How low can the lattice energy of rigid-ion KGdF₄ be, over all crystal structures?

Ions are modelled as classical hard spheres with central point charges: K⁺ of radius 1.4 Å, Gd³⁺ of radius 1 Å and F⁻ of radius 1.35 Å. Two ions that don't overlap have the energy Z_i Z_j/r, with r in Å, so the unit is e²/(4πε₀ Å), about 14.4 eV. The radii only define a model, which needn't reproduce a real compound. Bound E₀, the infimum of the Ewald energy per formula unit over all periodic arrangements with the composition KGdF₄, at any density and with any cell.

Bounds are rounded outwards (lower ones down, upper ones up), and the separate crystals' energies up. Gaps come from the printed bounds, as does the final percentage saved, which is rounded up.

Onsager spreads each charge over its ion's surface. By Newton's theorem no pair energy changes, and the total with the self-energies Z²/(2R) is a nonnegative field energy. So E₀ ≥ −(1/1.4 + 9/1 + 4/1.35)/2 ≈ −(0.7143 + 9 + 2.963)/2 ≥ −6.34. Shells of like sign may overlap, since that only lowers their repulsion. So the cations' shells can grow by δ if the anions' shrink by δ. The best δ solves 1/(1.4 + δ)² + 9/(1 + δ)² = 4/(1.35 − δ)², and δ = 0.43 gives E₀ ≥ −(1/1.83 + 9/1.43 + 4/0.92)/2 ≈ −(0.5464 + 6.2937 + 4.3478)/2 ≥ −5.594.

The contact distances are K–K 2.8, K–Gd 2.4, K–F 2.75, Gd–Gd 2, Gd–F 2.35, F–F 2.7, and the radius ratios are 1.04 and 0.74. Each structure type (or its antitype) below has its free parameters tuned within a range and is shrunk until ions touch. Only the nearest shells are listed.
type | F around K | F around Gd | touching, to 0.5% | volume (Å³) | E, at most
TlAlF₄ (c/a = 1.72) | 8 at 3.73, 8 at 4.68 | 6 at 2.35, 16 at 5.25–5.26 | Gd–F | 179 | −4.298
zircon (c/a = 0.91) | 4 at 2.75, 4 at 3.65 | 4 at 2.35, 4 at 4.19 | K–F, Gd–F | 180 | −4.019
The first is P4/mmm with a = 4.700 and c/a = 1.72, K at (1/2, 1/2, 1/2), Gd at (0, 0, 0), F at (0, 1/2, 0) and (0, 0, 0.291). Separate crystals, KF (CsCl type, −0.6409) + GdF₃ (Y(OH)₃ type, −3.9547), give −4.595, which is lower.
The TlAlF₄ type lies 1.296 above the better smearing bound. No shells overlap in it, so all of that is field energy.

More generally, replace each pair energy by a smooth h_ij(r) that is no larger beyond contact. If the matrix of Fourier transforms ĥ_ij(k) is positive semidefinite, the sum of h over all pairs and self-pairs is a sum of squares over k, so E₀ ≥ −[h_KK(0) + h_GdGd(0) + 4h_FF(0)]/2. A semidefinite program takes h_ij as a Gaussian-smoothed pair energy plus a polynomial in r² times a Gaussian, and interval arithmetic verifies it. Its dual is the relaxed optimum, a set of neighbour shells (uncertified, and counted only above 0.02 neighbours) that no crystal need have. Gaps are relative to the best lattice energy found.
method | F touching K | F touching Gd | h_KK(0), h_GdGd(0), h_FF(0) | lower bound | gap | seconds (per Gaussian width)
ionic radii | – | – | 0.714, 9.000, 0.741 | −6.34 | 38% | –
shifted radii | – | – | 0.546, 6.294, 1.087 | −5.594 | 22% | –
degree 3 | 3.64 | 14.7 | 0.4705, 5.1441, 1.1438 | −5.095 | 11% | 0.3
degree 7 | 3.78 | 12.5 | 0.455, 5.014, 1.103 | −4.941 | 7.5% | 0.5
degree 15 | 3.74 | 12.3 | 0.453, 5.005, 1.099 | −4.927 | 7.2% | 1.2
degree 23 | 3.75 | 12.3 | 0.4532, 5.0041, 1.0982 | −4.926 | 7.2% | 2.5
So −4.926 ≤ E₀ ≤ −4.595.

nearest shells | relaxed optimum | TlAlF₄ type
K around K | 8.15 at 7.12, 3.85 at 9.18 | 4 at 4.70, 4 at 6.65
Gd around K | 3.69 at 4.22, 3.54 at 6.66 | 8 at 5.23, 16 at 8.46
F around K | 3.75 at 2.75, 4.47 at 4.46 | 8 at 3.73, 8 at 4.68
Gd around Gd | 12.4 at 3.81, 19.7 at 6.20 | 4 at 4.70, 4 at 6.65
F around Gd | 12.3 at 2.35, 15.7 at 4.00 | 6 at 2.35, 16 at 5.25–5.26
F around F | 10.4 at 2.70, 17.4 at 4.23 | 6 at 3.32–3.33, 0.5 at 3.38
Without the hard cores between like charges, the bound falls to −5.020, and the optimum has F–F pairs at 2.46.

So forming KGdF₄ from the separate crystals above can save at most 7.3% of their lattice energy.